The best shape of cluster for the spinless model with two repulsions on the square lattice with diagonal bonds at n = 3/4

Spinless fermions move on an infinite two-dimensional lattice. The bond vectors, in the lattice basis, are of three types:
  α (sides): (1,0), (0,1), with t = 1, V = 3
  β (diagonals): (1,1), (1,−1), with t = −0.5, V = 1.5
  γ (farther pairs): (2,0), (0,2), with t = 0, V = 1.5
Each site has twelve bonds.

  H = Σ_bonds [−t T_ij + V n_i n_j],

with T_ij = c†_i c_j + h.c. and n_i = c†_i c_i. There are n = 3/4 fermions per site, and e is the ground-state energy per site.

Which of these clusters of seven sites gives the highest lower bound on e? Sites are named by position, so 10 is the site at (1,0).
  (a) 02 03 05 13 22 30 31
  (b) 02 12 20 21 22 24 42
  (c) 03 10 12 14 15 23 34
  (d) 00 01 03 11 21 31 41
  (e) 03 10 12 14 22 23 33
  (f) 01 02 03 04 10 11 21
  (g) 00 01 02 10 11 12 20
  (h) 01 02 10 11 12 20 21
  (i) 00 01 02 10 11 12 21

Bounds are rounded outwards (lower ones down, upper ones up). Gaps come from the printed numbers.

Averaging a ground state over the lattice's symmetries keeps its energy and gives equivalent terms equal means. So if a cluster operator h has the same total coefficient, for each type of term, as one cell of H − μ Σ n_i, then e − 0.75μ = ⟨h⟩, which is at least the lowest level λ of h over all sectors of particle number. Each bound has its own best μ, and a cluster's means refer to a mixture of the lowest states of h with the right density. A cell has two α bonds, two β bonds and two γ bonds, so with the sites numbered as listed, equal weights are:
cluster | bonds | shape | weight of a bond (α, β, γ) | of a site
(a) | α 12 24 67, β 14 45 57, γ 15 23 | two triangles, three dangling sites | 2/3, 2/3, 1 | 1/7
(b) | α 12 25 34 45, β 24, γ 15 35 56 57 | three triangles, two dangling sites | 1/2, 2, 1/2 | 1/7
(c) | α 45, β 13 14 36 46 67, γ 16 23 34 47 | five triangles, two dangling sites | 2, 2/5, 1/2 | 1/7
(d) | α 12 24 45 56 67, β 14, γ 23 25 46 57 | four triangles, one dangling site | 2/5, 2, 1/2 | 1/7
(e) | α 35 56 67, β 13 14 36 46 57, γ 16 23 34 | six triangles, one dangling site | 2/3, 2/5, 2/3 | 1/7
(f) | α 12 16 23 34 56 67, β 15 26 57, γ 13 17 24 | seven triangles | 1/3, 2/3, 2/3 | 1/7
(g) | α 12 14 23 25 36 45 47 56, β 15 24 26 35 57, γ 13 17 46 | 15 triangles | 1/4, 2/5, 2/3 | 1/7
(h) | α 12 14 25 34 36 45 47 67, β 13 15 24 37 46 57, γ 17 35 | 16 triangles | 1/4, 1/3, 1 | 1/7
(i) | α 12 14 23 25 36 45 56 57, β 15 24 26 35 47 67, γ 13 27 46 | 18 triangles | 1/4, 1/3, 2/3 | 1/7

Upper bounds come from trial states. Uncorrelated sites, filled at random, have energy 6.75. A Hartree–Fock state with about equal densities on all sites gives e ≤ 5.7057. Separate strips holding 11/15 of the bonds, in matrix-product states of bond dimension 50, give e ≤ 5.7629. A gap is the distance from a lower bound to 5.7057, relative to the energy 6.75 − 5.7057 = 1.0443 gained over the uncorrelated sites.

Each bound is at its best μ. N lists the particle numbers in one optimal mixture, with uncertified probabilities.
cluster | equal weights | optimized weights | gap | N | seconds
(a) | 3.1829 | 4.7267 | 94% | 5 (0.75), 6 (0.25) | 0.2
(b) | 1.4757 | 4.7539 | 91% | 3 (0.24), 4 (0.01), 5 (0.01), 6 (0.74) | 0.1
(c) | 0.4635 | 4.7994 | 87% | 5 (0.75), 6 (0.25) | 0.2
(d) | 2.8397 | 4.7798 | 89% | 4 (0.07), 5 (0.61), 6 (0.32) | 0.2
(e) | 1.8707 | 4.9874 | 69% | 4 (0.07), 5 (0.61), 6 (0.32) | 0.2
(f) | 4.2710 | 4.9988 | 68% | 4 (0.01), 5 (0.73), 6 (0.26) | 0.2
(g) | 4.7650 | 5.2520 | 43% | 5 (0.75), 6 (0.25) | 0.1
(h) | 4.7555 | 5.3012 | 39% | 5 (0.742), 6 (0.254), others (0.004) | 0.1
(i) | 4.8429 | 5.3383 | 35% | 4 (0.02), 5 (0.71), 6 (0.27) | 0.1

Cluster (i) is best either way. Here a cluster with more bonds always gives the better optimized bound. Reweighting helps (c) most, by 4.3359.

The weights of (a), at μ = 26.09, round to
  h = −0.39 T_12 − 1.28 T_24 − 0.33 T_67 − 0.2 T_14 + 0.4 T_45 + 0.8 T_57 + 2.8 n_1 n_2 + 1.6 n_2 n_4 + 1.6 n_6 n_7 + 0.32 n_1 n_4 + 2.97 n_4 n_5 − 0.29 n_5 n_7 + 2.07 n_1 n_5 + 0.93 n_2 n_3 − 4.64 n_1 − 6.3 n_2 − 0.79 n_3 − 5.5 n_4 − 4.93 n_5 − 1.85 n_6 − 2.08 n_7.
With 0, 1, 2, … fermions the lowest levels are about 0.00, −7.34, −11.99, −14.33, −14.842, −14.842, −14.840, −14.09. The proved minimum gives e ≥ −14.8423 + 26.09 × 0.75 = 4.7252. A separate certificate, not shown, has less rounded coefficients, and its own minimum over all particle numbers gives 4.7267.

The weights of (h), at μ = 20.64, round to
  h = −0.4(T_12 + T_25 + T_36 + T_67)/4 − 1.6(T_14 + T_34 + T_45 + T_47)/4 + 0.1(T_13 + T_57)/2 + 0.9(T_24 + T_46)/2 − 0.39(n_1 n_2 + n_2 n_5 + n_3 n_6 + n_6 n_7)/4 + 6.39(n_1 n_4 + n_3 n_4 + n_4 n_5 + n_4 n_7)/4 + 1.5(n_1 n_3 + n_5 n_7)/2 + 1.3(n_1 n_5 + n_3 n_7)/2 + 0.2(n_2 n_4 + n_4 n_6)/2 + 3(n_1 n_7 + n_3 n_5)/2 − 14.17(n_1 + n_3 + n_5 + n_7)/4 + 0.02(n_2 + n_6)/2 − 6.49 n_4.
The levels are about 0.00, −6.74, −8.82, −10.07, −10.179, −10.182, −10.177, −8.64. The proved minimum gives e ≥ −10.1816 + 20.64 × 0.75 = 5.2984. A separate certificate with less rounded coefficients gives 5.3012.

For (i), at μ = 20.49, h is the sum over rows of the coefficient times the average of the operators.
operators | equal share | mean at equal shares (uncertified) | optimized coefficient, rounded
T_ij on α bonds, total −2:
  T_12, T_23 | 1/4 | 0.32 | −0.47
  T_14, T_36 | 1/4 | 0.10 | −0.19
  T_25 | 1/8 | 0.10 | −0.15
  T_45, T_56 | 1/4 | 0.53 | −0.75
  T_57 | 1/8 | 0.27 | −0.44
T_ij on β bonds, total 1:
  T_15, T_35 | 1/3 | −0.17 | 0.72
  T_24, T_26 | 1/3 | −0.12 | 0.31
  T_47, T_67 | 1/3 | −0.13 | −0.03
n_i n_j on α bonds, total 6:
  n_1 n_2, n_2 n_3 | 1/4 | 0.15 | 0.68
  n_1 n_4, n_3 n_6 | 1/4 | 0.83 | −0.16
  n_2 n_5 | 1/8 | 0.07 | 1.58
  n_4 n_5, n_5 n_6 | 1/4 | 0.32 | 2.35
  n_5 n_7 | 1/8 | 0.42 | 1.55
n_i n_j on β bonds, total 3:
  n_1 n_5, n_3 n_5 | 1/3 | 0.42 | 0.81
  n_2 n_4, n_2 n_6 | 1/3 | 0.16 | 1.59
  n_4 n_7, n_6 n_7 | 1/3 | 0.83 | 0.6
n_i n_j on γ bonds, total 3:
  n_1 n_3 | 1/3 | 0.91 | 0.3
  n_2 n_7 | 1/3 | 0.18 | 1.63
  n_4 n_6 | 1/3 | 0.74 | 1.07
n_i, total −20.49:
  n_1, n_3 | 2/7 | 0.96 | −1.65
  n_2 | 1/7 | 0.19 | −4.5
  n_4, n_6 | 2/7 | 0.87 | −5.28
  n_5 | 1/7 | 0.45 | −5.9
  n_7 | 1/7 | 0.97 | −3.16
The levels are about 0.00, −6.10, −9.12, −9.87, −10.031, −10.030, −10.030, −8.49. The proved minimum gives e ≥ −10.0309 + 20.49 × 0.75 = 5.3366. A separate certificate with less rounded coefficients gives 5.3383. Equal weights let ⟨n_7⟩ exceed ⟨n_2⟩ by 0.78, and the optimum brings both to about 0.75.

The gap 0.3674 of (i) splits among the terms of H by the difference of their uncertified means:
term | coefficient per site | mean in the bound | in the best trial state | part of the gap
T_ij on α bonds | −2 | 0.3652 | 0.3275 | 0.075
T_ij on β bonds | 1 | −0.2527 | −0.1983 | 0.054
n_i n_j on α bonds | 6 | 0.5201 | 0.5357 | 0.094
n_i n_j on β bonds | 3 | 0.5460 | 0.5527 | 0.020
n_i n_j on γ bonds | 3 | 0.5209 | 0.5623 | 0.124

Two shapes can share H, each adding its own λ. Pairing (i) with (a), (b), (c), (d), (e), (f), (g) or (h) gains nothing at this precision.

Result: 5.3383 ≤ e ≤ 5.7057, a gap of 35%. The lower bound comes from the separate certificate for cluster (i).

With V tripled, the optimized bounds become (a) 16.8022, (b) 16.7985, (c) 17.0512, (d) 16.8919, (e) 17.2479, (f) 17.2966, (g) 17.6498, (h) 17.8543 and (i) 17.8998, so the lead is unchanged.